Energy bounds for the spin-1 Heisenberg chain with bonds from the substitution A → AB, B → BABB

An infinite chain has spins Sₙ of length 1 (ħ = 1). A bond of type A adds Sₙ·Sₙ₊₁ to H, and one of type B adds −0.5 Sₙ·Sₙ₊₁. The letters are those of the infinite word that A → AB, B → BABB generates. Bound the ground-state energy per site, e.

Bounds are rounded outwards (lower ones down, upper ones up). Gaps come from the printed bounds.

The word begins ABBABBBABBABBABBBABBBABB. The letter counts transform by [[1, 1], [1, 3]], with leading eigenvalue 2 + √2, so A and B have frequencies (2 − √2)/2 and √2/2. Counting longer words in the substituted ones gives theirs likewise. Share each term equally among the windows of three spins that hold it. H is the sum of the windows' operators, so e is at least the mean of their lowest levels.

bonds | frequency | operator | lowest level
AB | (2 − √2)/2 | 0.5 S₁·S₂ − 0.25 S₂·S₃ | −1.1147
BA | (2 − √2)/2 | −0.25 S₁·S₂ + 0.5 S₂·S₃ | −1.1147
BB | −1 + √2 | −0.25 S₁·S₂ − 0.25 S₂·S₃ | −0.5

So e ≥ −0.8601.

On four spins equal shares give −0.8485. Shares may depend on the word, if they still add up along the chain. These optimized and rounded ones do better:

bonds | frequency | operator | lowest level
ABB | (2 − √2)/2 | 0.5 S₁·S₂ − 0.5 S₂·S₃ | −√7/2 ≈ −1.3229
BAB | (2 − √2)/2 | 0 | 0
BBA | (2 − √2)/2 | −0.5 S₂·S₃ + 0.5 S₃·S₄ | −√7/2 ≈ −1.3229
BBB | (−4 + 3√2)/2 | −0.5 S₂·S₃ | −0.5

So e ≥ −0.8356.

On five spins equal shares give −0.8393. These optimized and rounded ones do better:

bonds | frequency | operator | lowest level
ABBA | 3 − 2√2 | 0.2 S₁·S₂ − 0.15 S₂·S₃ − 0.15 S₃·S₄ + 0.2 S₄·S₅ | −0.9659
ABBB | (−4 + 3√2)/2 | 0.2 S₁·S₂ − 0.2 S₂·S₃ − 0.2 S₃·S₄ | −0.7204
BABB | (2 − √2)/2 | −0.15 S₁·S₂ + 0.3 S₂·S₃ − 0.15 S₃·S₄ − 0.05 S₄·S₅ | −0.8318
BBAB | (2 − √2)/2 | −0.05 S₁·S₂ − 0.15 S₂·S₃ + 0.3 S₃·S₄ − 0.15 S₄·S₅ | −0.8318
BBBA | (−4 + 3√2)/2 | −0.2 S₂·S₃ − 0.2 S₃·S₄ + 0.2 S₄·S₅ | −0.7204

So e ≥ −0.8278.

From above, cut the chain into blocks in symmetrized ground states, so that cut bonds average to zero. For example, open blocks have ground energies −2.000 for A, −0.500 for B, −2.712 for ABB, −2.646 for BAB and −1.500 for BBB. Optimized cuts give e ≤ −0.646 for blocks of up to 2 spins, −0.727 for 4, −0.756 for 6, −0.772 for 8 and −0.779 for 10. With up to six, the main blocks are ABBBA (30% of the spins), ABBAB (21%) and BBABB (21%). After 5 substitutions A and B become blocks of 232 and 560 spins that tile the chain with the frequencies of A and B. On them, matrix-product states of bond dimension 16 have energies of at most −188.19 and −454.40, so the mean energy over the mean length gives e ≤ −0.811.

In the optimized lower bounds below, each window may pass to the next any operator on their common spins, which can beat the shares printed above. A gap is the distance to −0.811, as a fraction of |e| ≈ 0.811.

spins | words | equal shares | gap | optimized | gap | time
3 | 3 | −0.8601 | 6.1% | −0.8601 | 6.1% | 0.09 s
4 | 4 | −0.8485 | 4.6% | −0.8352 | 3.0% | 0.2 s
5 | 5 | −0.8393 | 3.5% | −0.827 | 2.0% | 0.5 s
6 | 6 | −0.838 | 3.3% | −0.826 | 1.8% | 3 s

Hence −0.826 ≤ e ≤ −0.811. The lower bound comes from the optimized windows of six spins in this table, by a separate certificate that is not printed.